Stretching zero-point energy of methanesulfenyl chloride

Consider the 5 bonds of methanesulfenyl chloride (SMILES CSCl), leaving out all other motion: 1 is C–S (1.813 Å, a = 1.62 Å⁻¹); 2 is S–Cl (2.090 Å, a = 1.59 Å⁻¹); 3 and 4 are C–H (1.099 Å, a = 1.95 Å⁻¹); 5 is C–H (1.103 Å, a = 1.93 Å⁻¹). With Δrᵢ a bond's extension and aᵢ its Morse parameter, let xᵢ = aᵢΔrᵢ ∈ ℝ, pᵢ = −i∂/∂xᵢ and yᵢ = 1 − exp(−xᵢ). Wilson's kinetic matrix and B3LYP/def2-SVP force constants, rounded and without couplings under 0.4%, give symmetric matrices g and f. In cm⁻¹, H = p·gp + y·fy, with

p·gp = 5.07p₁² + 2.55p₂² + 68.9(p₃² + p₄²) + 67.5p₅² − 0.46p₁p₂ − 3.2(p₁p₃ + p₁p₄) − 2.3p₁p₅ − 3.8p₃p₄ − 3.5(p₃p₅ + p₄p₅),
y·fy = 29900y₁² + 23000y₂² + 35500(y₃² + y₄²) + 35700y₅² + 2200y₁y₂ + 1300(y₁y₃ + y₁y₄ + y₁y₅) + 270(y₂y₃ + y₂y₄) − 370y₂y₅.

Bound its lowest eigenvalue E. All claims are about this model, not about experiment.

Bounds, including any figure marked "at least", are rounded outwards (lower ones down, upper ones up); within lower bounds, ε and d·η/2 are rounded up, and the bonds' energies down. The percentages below come from the printed numbers.

Uncoupled, each bond would be a Morse oscillator with energy √(gᵢᵢfᵢᵢ) − gᵢᵢ/4, in all 388.082 + 241.540 + 2·1546.728 + 1535.462 = 5258.540. Since |2gᵢⱼpᵢpⱼ| ≤ ε(gᵢᵢpᵢ² + gⱼⱼpⱼ²) for ε = |gᵢⱼ|/√(gᵢᵢgⱼⱼ), and likewise for f, paying for the cross terms leaves the shares (0.701, 0.936, 0.86, 0.86, 0.885) of the gᵢᵢ and (0.898, 0.941, 0.975, 0.975, 0.973) of the fᵢᵢ. So E ≥ 308.02 + 226.68 + 2·1417.29 + 1425.56 = 4794.84, and with one quantum in bond 2 the next level is at least 5244.63.

Completing a square with any vector field F(x) gives p·gp ≥ div F − F·g⁻¹F. Take F = N(y − η) for a matrix N with diagonal d, so that div F = Σdᵢ(1 − yᵢ), and put η = f⁻¹d/2. What remains is a quadratic form, and

E ≥ tr N − d·η/2 whenever f − Nᵀg⁻¹N ⪰ 0.

For N = diag(315.7, 236.6, 1488.8, 1488.8, 1486.5) that matrix has the pivots 9770, 948, 2730, 1940, 7.87, and E ≥ 5016.4 − 47.70. The choice N = √(gf) makes the matrix vanish. Its trace is half the sum of the harmonic frequencies 483.3, 770.4, 3034.4, 3151.9, 3170.7, which before their rounding is at least 5305.383. It has d = (385.27, 241.65, 1563.31, 1563.31, 1551.85) and η = (0.00484, 0.00494, 0.0219, 0.0219, 0.0217), whose unrounded values give d·η/2 ≤ 52.599.

From above, take the product of exp(−bᵢ(1 − mᵢ)xᵢ + bᵢyᵢ), with b = (76.79, 94.97, 22.7, 22.7, 23) and means ⟨y⟩ = m = (0.0049, 0.00495, 0.0219, 0.0219, 0.0217). Its energy is 2603.38 (kinetic) + 2603.10 (variances) + 52.63 (m·fm). Ritz's method multiplies it by polynomials in y. Each distance below is to the best opposite bound, 5252.784 or 5252.808, relative to the anharmonic correction 52.599.

method | bound | distance | time
N diagonal | ≥ 4968.70 | 540% | 30 ms
N on bonds that meet (19 entries) | ≥ 5247.9 | 9.3% | 30 ms
N full (25 entries) | ≥ 5252.784 | 0.046% | 10 ms
degree 0 (1 function) | ≤ 5259.2 | 12% | 40 ms
degree 2 (21 functions) | ≤ 5252.93 | 0.28% | 40 ms
degree 4 (126 functions) | ≤ 5252.809 | 0.048% | 40 ms
degree 6 (462 functions) | ≤ 5252.808 | 0.046% | 50 ms

Temple's inequality cannot start, since 5244.63 is 8.18 below the trial energy. So 5252.784 ≤ E ≤ 5252.808 for methanesulfenyl chloride, and the uncoupled value is too high by at least 5.7.

Forcing some entries of N to zero, and maximizing its trace again, shows what the 5 kinds of pair with the largest |NᵢⱼNⱼᵢ| are worth; the loss is the fall in the lower bound. Couplings are relative to the geometric mean of the diagonal, and the correlation of the y's is the Ritz state's.

pairs | bonds | in g | in f | correlation | loss
(3,4) | C–H, C–H | −0.028 | 0 | −0.014 | 43
(3,5) (4,5) | C–H, C–H | −0.026 | 0 | −0.013 | 56
(1,3) (1,4) | C–S, C–H | −0.086 | 0.020 | −0.043 | 75
(1,5) | C–S, C–H | −0.062 | 0.020 | −0.034 | 33
(2,5) | S–Cl, C–H | 0 | −0.006 | 0.003 | 4.2

For other masses, recalculate the full N, and the Ritz value at degree 6 with b and m adapted to the new g. A deuteron on bond 3 makes g₃₃ = 37.12 and 4843.274 ≤ E ≤ 4843.302. A deuteron on bond 5 makes g₅₅ = 36.37 and 4846.770 ≤ E ≤ 4846.796. In this model deuterium therefore prefers bond 3 (C–H), by at least 3.4 cm⁻¹.

Gaps and ratios use the printed bounds unless stated. Intermediate decimals and uncertified values are each rounded from full precision. The final lower bound is that of the full N, kept to eight decimals.